The best shape of cluster for the t–Jz model on the stacked honeycomb lattice at n = 5/6

Spin-½ electrons move on an infinite three-dimensional lattice with sites A and B in each cell, and the operators c are projected so that no site is doubly occupied. Each cell's bonds, with the far end's cell offset in brackets, are of two types:
  α: A–B, B–A(1,0,0), B–A(0,1,0)
  β (between layers): A–A(0,0,1), B–B(0,0,1)
Each site has five bonds.

  H = Σ_bonds [−t T_ij + Jz(Sᶻ_i Sᶻ_j − (1/4) n_i n_j)],

with T_ij = Σ_σ (c†_iσ c_jσ + h.c.), n_i = n_i↑ + n_i↓ and S_i the spin at i. Here t = 1 and Jz = 1. There are n = 5/6 electrons per site, or 5/3 per cell, with any magnetization, and e is the ground-state energy per site.

Which of these clusters of seven sites gives the highest lower bound on e? Sites are named by position, so B100 is site B of cell (1,0,0).
  (a) A000 B000 A001 A002 A003 A004 A005
  (b) A000 B000 B001 A010 B010 A101 A110
  (c) A010 B010 B011 A020 B101 A111 B111
  (d) A001 B001 B002 B003 A010 A011 A102
  (e) B000 A001 B001 B002 B003 A011 A101
  (f) A010 B010 A011 B011 B100 B101 A110
  (g) A000 B000 A001 B001 A010 A011 A100
  (h) A000 B000 A001 B001 A002 B002 A011
  (i) A000 B000 A001 B001 B002 A010 A011

Bounds are rounded outwards (lower ones down, upper ones up), and a tiny safety margin can shift even round values. Gaps come from the printed numbers.

Averaging a ground state over the lattice's symmetries keeps its energy and gives equivalent terms equal means. All sites are equivalent. So if a cluster operator h has the same total coefficient, for each type of term, as one cell of H − μ Σ n_i, then 2e − (5/3)μ = ⟨h⟩, which is at least the lowest level λ of h over all sectors of particle number and Sᶻ. Each bound has its own best μ, and a cluster's means refer to a mixture of the lowest states of h with the right density. A cell has three α bonds and two β bonds, so with the sites numbered as listed, equal weights are:
cluster | bonds | shape | weight of a bond (α, β) | of a site
(a) | α 12, β 13 34 45 56 67 | path | 3, 2/5 | 2/7
(b) | α 12 24 36 45 57, β 23 | tree | 3/5, 2 | 2/7
(c) | α 12 24 36 56 67, β 23 | tree | 3/5, 2 | 2/7
(d) | α 12 26 37, β 23 34 56 | tree | 1, 2/3 | 2/7
(e) | α 23 36 37, β 13 34 45 | tree | 1, 2/3 | 2/7
(f) | α 12 27 34 57, β 13 24 56 | 4-ring, three dangling sites | 3/4, 2/3 | 2/7
(g) | α 12 25 27 34 46, β 13 24 56 | two 4-rings, one dangling site | 3/5, 2/3 | 2/7
(h) | α 12 34 47 56, β 13 24 35 46 | two 4-rings, one dangling site | 3/4, 1/2 | 2/7
(i) | α 12 26 34 47, β 13 24 45 67 | two 4-rings, one dangling site | 3/4, 1/2 | 2/7

Upper bounds come from trial states. Uncorrelated sites, filled at random, have energy −125/288. A Fermi sea with one fixed spin direction on each site in a doubled cell (a net spin of 0.22 per site, densities that differ by up to 0.22 on equivalent sites) gives e ≤ −1.0480. Separate rods holding 7/10 of the bonds, in matrix-product states of bond dimension 50, give e ≤ −1.0658. Large domains of trial states with densities 3/4 and 1 give e ≤ −1.0705. A gap is the distance from a lower bound to −1.0705, relative to the energy −125/288 + 1.0705 ≈ 0.6365 gained over the uncorrelated sites.

Each bound is at its best μ. N lists the particle numbers in one optimal mixture, with uncertified probabilities.
cluster | equal weights | optimized weights | gap | N | seconds
(a) | −1.9999 | −1.6596 | 93% | 5 (0.17), 6 (0.83) | 1
(b) | −1.7448 | −1.5450 | 75% | 5 (0.17), 6 (0.83) | 1
(c) | −1.7331 | −1.5488 | 75% | 5 (0.17), 6 (0.83) | 0.9
(d) | −1.6072 | −1.5191 | 70% | 5 (0.35), 6 (0.46), 7 (0.19) | 1
(e) | −1.4841 | −1.3751 | 48% | 4 (0.096), 5 (0.121), 6 (0.618), 7 (0.160), others (0.005) | 1
(f) | −1.5756 | −1.4974 | 67% | 5 (0.17), 6 (0.83) | 1
(g) | −1.4718 | −1.4202 | 55% | 5 (0.48), 6 (0.21), 7 (0.31) | 0.9
(h) | −1.4747 | −1.4309 | 57% | 5 (0.45), 6 (0.27), 7 (0.28) | 0.7
(i) | −1.4926 | −1.4269 | 56% | 5 (0.48), 6 (0.21), 7 (0.31) | 0.8

Cluster (e) is best after optimization, while with equal weights (g) is best. More bonds do not settle it: (g) has 8, against 6 in (e). Reweighting helps (a) most, by 0.3403.

The weights of (a), at μ = 2.18, round to
  h = −3 T_12 − 0.42 T_13 − 0.47 T_34 − 0.49 T_45 − 0.4 T_56 − 0.22 T_67 + 3 Sᶻ_1 Sᶻ_2 + 0.44 Sᶻ_1 Sᶻ_3 + 0.39 Sᶻ_3 Sᶻ_4 + 0.4 Sᶻ_4 Sᶻ_5 + 0.39 Sᶻ_5 Sᶻ_6 + 0.38 Sᶻ_6 Sᶻ_7 − 0.75 n_1 n_2 − 0.25 n_1 n_3 − 0.07 n_3 n_4 − 0.11 n_4 n_5 − 0.07 n_5 n_6 − 1.47 n_1 − 1.43 n_2 − 0.25 n_3 − 0.47 n_4 − 0.4 n_5 − 0.27 n_6 − 0.07 n_7.
With 0, 1, 2, … electrons the lowest levels are about 0.00, −4.47, −5.66, −6.40, −6.80, −6.951, −6.953, −6.86. The proved minimum gives e ≥ [−6.9531 + 2.18 × 5/3]/2 ≥ −1.6599. A separate certificate, not shown, has less rounded coefficients, and its own minimum over all particle numbers gives −1.6596.

The weights of (g), at μ = 1.02, round to
  h = −1.49(T_12 + T_25)/2 − 0.55 T_27 − 0.96(T_34 + T_46)/2 − 0.71(T_13 + T_56)/2 − 1.29 T_24 + 1.81(Sᶻ_1 Sᶻ_2 + Sᶻ_2 Sᶻ_5)/2 + 0.46 Sᶻ_2 Sᶻ_7 + 0.73(Sᶻ_3 Sᶻ_4 + Sᶻ_4 Sᶻ_6)/2 + 0.44(Sᶻ_1 Sᶻ_3 + Sᶻ_5 Sᶻ_6)/2 + 1.56 Sᶻ_2 Sᶻ_4 − 0.17(n_1 n_2 + n_2 n_5)/2 + 0.01 n_2 n_7 − 0.59(n_3 n_4 + n_4 n_6)/2 + 0.1(n_1 n_3 + n_5 n_6)/2 − 0.6 n_2 n_4 − 0.78(n_1 + n_5)/2 − 0.79 n_2 − 0.39(n_3 + n_6)/2 + 0.07 n_4 − 0.15 n_7.
The levels are about 0.00, −2.35, −3.59, −4.14, −4.45, −4.542, −4.541, −4.540. The proved minimum gives e ≥ [−4.5418 + 1.02 × 5/3]/2 = −1.4209. A separate certificate with less rounded coefficients gives −1.4202.

For (e), at μ = 0.75, h is the sum over rows of the coefficient times the average of the operators.
operators | equal share | mean at equal shares (uncertified) | optimized coefficient, rounded
T_ij on β bonds, total −2:
  T_13 | 1/3 | 0.31 | −1
  T_34 | 1/3 | 0.30 | −1
  T_45 | 1/3 | 0.20 | 0
Sᶻ_i Sᶻ_j on β bonds, total 2:
  Sᶻ_1 Sᶻ_3 | 1/3 | −0.04 | 1
  Sᶻ_3 Sᶻ_4 | 1/3 | −0.04 | 1
  Sᶻ_4 Sᶻ_5 | 1/3 | −0.19 | 0
n_i n_j on β bonds, total −0.5:
  n_1 n_3 | 1/3 | 0.57 | −0.25
  n_3 n_4 | 1/3 | 0.53 | −0.25
  n_4 n_5 | 1/3 | 0.78 | 0
n_i, total −1.5:
  n_1 | 1/7 | 0.93 | 0
  n_2, n_6, n_7 | 3/7 | 0.83 | 0
  n_3 | 1/7 | 0.63 | −1.5
  n_4 | 1/7 | 0.87 | 0
  n_5 | 1/7 | 0.91 | 0
The terms that leave no choice add −3(T_23 + T_36 + T_37)/3 + 3(Sᶻ_2 Sᶻ_3 + Sᶻ_3 Sᶻ_6 + Sᶻ_3 Sᶻ_7)/3 − 0.75(n_2 n_3 + n_3 n_6 + n_3 n_7)/3.
The levels are about 0.00, −3.11, −4.000, −4.000, −4.000, −4.000, −4.000, −4.000. The proved minimum gives e ≥ [−4.0001 + 0.75 × 5/3]/2 ≥ −1.3751. Equal weights let ⟨n_1⟩ exceed ⟨n_3⟩ by 0.30, and the optimum brings both to about 0.83. Site 5 ends up unused.

The gap 0.3046 of (e) splits among the terms of H by the difference of their uncertified means:
term | coefficient per site | mean in the bound | in the best trial state | part of the gap
T_ij on α bonds | −1.5 | 0.27175 | 0.13956 | 0.1983
T_ij on β bonds | −1 | 0.25904 | 0.16541 | 0.0936
Sᶻ_i Sᶻ_j on α bonds | 1.5 | −0.11151 | −0.07341 | 0.0572
n_i n_j on α bonds | −0.375 | 0.67715 | 0.69371 | −0.0062
Sᶻ_i Sᶻ_j on β bonds | 1 | −0.11723 | −0.14880 | −0.0316
n_i n_j on β bonds | −0.25 | 0.67967 | 0.70705 | −0.0068
These approximate parts add up to 0.3045.

Two shapes can share H, each adding its own λ. Pairing (e) with (a), (b), (c), (d), (f), (g), (h) or (i) gains nothing at this precision.

Result: −1.3751 ≤ e ≤ −1.0705, a gap of 48%. The lower bound comes from cluster (e), as worked above. The best single-domain mean-field energy found, −1.0480, is too high by 0.0225 to 0.3271.

With Jz set to zero, the optimized bounds become (a) −0.8255, (b) −0.8159, (c) −0.8131, (d) −0.8109, (e) −0.8010, (f) −0.8108, (g) −0.7889, (h) −0.7915 and (i) −0.7906, so now (g) is best.